77 electrons with spin and two valleys in a two-dimensional parabolic dot

N = 77 electrons with spin and two valleys have H = Σ½(pᵢ² + rᵢ²) + ΣV(rᵢⱼ) on ℝ², in oscillator units, with V = 0.25/r for each of 2926 pair distances r. E is the ground-state energy.

Bounds are rounded outwards (lower ones down, upper ones up), and the constants in the tangent and Onsager bounds in the safe direction. Gaps come from the printed numbers.

Filling shells gives 4 × 1 + 8 × 2 + 12 × 3 + 16 × 4 + 20 × 5 + 17 × 6 = 322 for V = 0, of which 321 is internal. Keeping fractions x of the internal kinetic energy and y of the trap leaves 321√(xy).

Tangent: convexity in r² gives 1/r ≥ 3/(2 × 3.4) − r²/(2 × 3.4³). Over 2926 pairs that uses 77 × 0.25/3.4³ ≤ 0.489773 of the trap, so E ≥ 1 + 321√0.510227 + 1097.25/3.4, at least 553.01.

Pairs: give them 0.05 of the kinetic energy and 0.5 of the trap, as 0.1p²/77 + 0.5r²/154 + 0.25/r each. Its levels are certified to be at least 0.1146 if even and 0.1147 if odd, and the Young diagram [4¹⁹,1] allows the most even pairs, (2926 − 589)/2 = 1168.5. So E ≥ 1 + 321√(0.95 × 0.5) + 1168.5 × 0.1146 + 1757.5 × 0.1147 ≥ 557.72. Giving them everything, as Hall and Post do, yields 482.15.

Onsager: centre a countercharge 77 on the centre of mass, ρ = 0, with surface density ∝ √(4.3² − ρ²). In the plane its potential is at least 57.75π(1 − ρ²/36.98)/4.3, and its self-energy is 1778.7π/4.3. Spreading each electron on a sphere of radius 4.3/√231 costs at most √231/4.3. As field energy is positive, ΣV + 0.57048 × ½Σρᵢ² ≥ 0.25 × (1949.285 − 272.163) up to rounding, so E ≥ 1 + 321√0.42952 + 419.280, at least 630.65.

From above, average the C(24, 17) determinants of least quanta at internal frequency Ω. By relative quanta q, with 1/r in units of √(πΩ/2):
q | pairs | ⟨1/r⟩ | product
0 | 261.562 | 1 | 261.562
1 | 576.365 | 1/2 | 288.183
2 | 369.226 | 1/2 | 184.613
3 | 569.059 | 3/8 | 213.397
4 | 293.493 | 3/8 | 110.060
5 | 384.941 | 5/16 | 120.294
6 | 168.970 | 5/16 | 52.803
7 | 184.059 | 35/128 | 50.329
8 | 63.332 | 35/128 | 17.317
9 | 46.990 | 63/256 | 11.564
10 | 8.003 | 63/256 | 1.969
The sum is 1312.091, so the energy is 1 + 160.5(Ω + 1/Ω) + 411.116√Ω, and Ω = 0.62 gives E ≤ 683.10.

Relative to the shift 683.10 − 322, the gaps are 36% for the tangent, 35% for pairs and 15% for Onsager, so 630.65 ≤ E ≤ 683.10.

For other N:
N | free | tangent point | tangent bound | radius | Onsager | Ω | upper
38 | 112 | 2.8 | 178.75 | 3.55 | 194.65 | 0.66 | 216.47
76 | 316 | 3.4 | 541.74 | 4.3 | 617.24 | 0.62 | 668.86
78 | 328 | 3.45 | 564.37 | 4.3 | 644.14 | 0.62 | 697.43
154 | 906 | 4.15 | 1680.24 | 5.2 | 1992.87 | 0.57 | 2115.52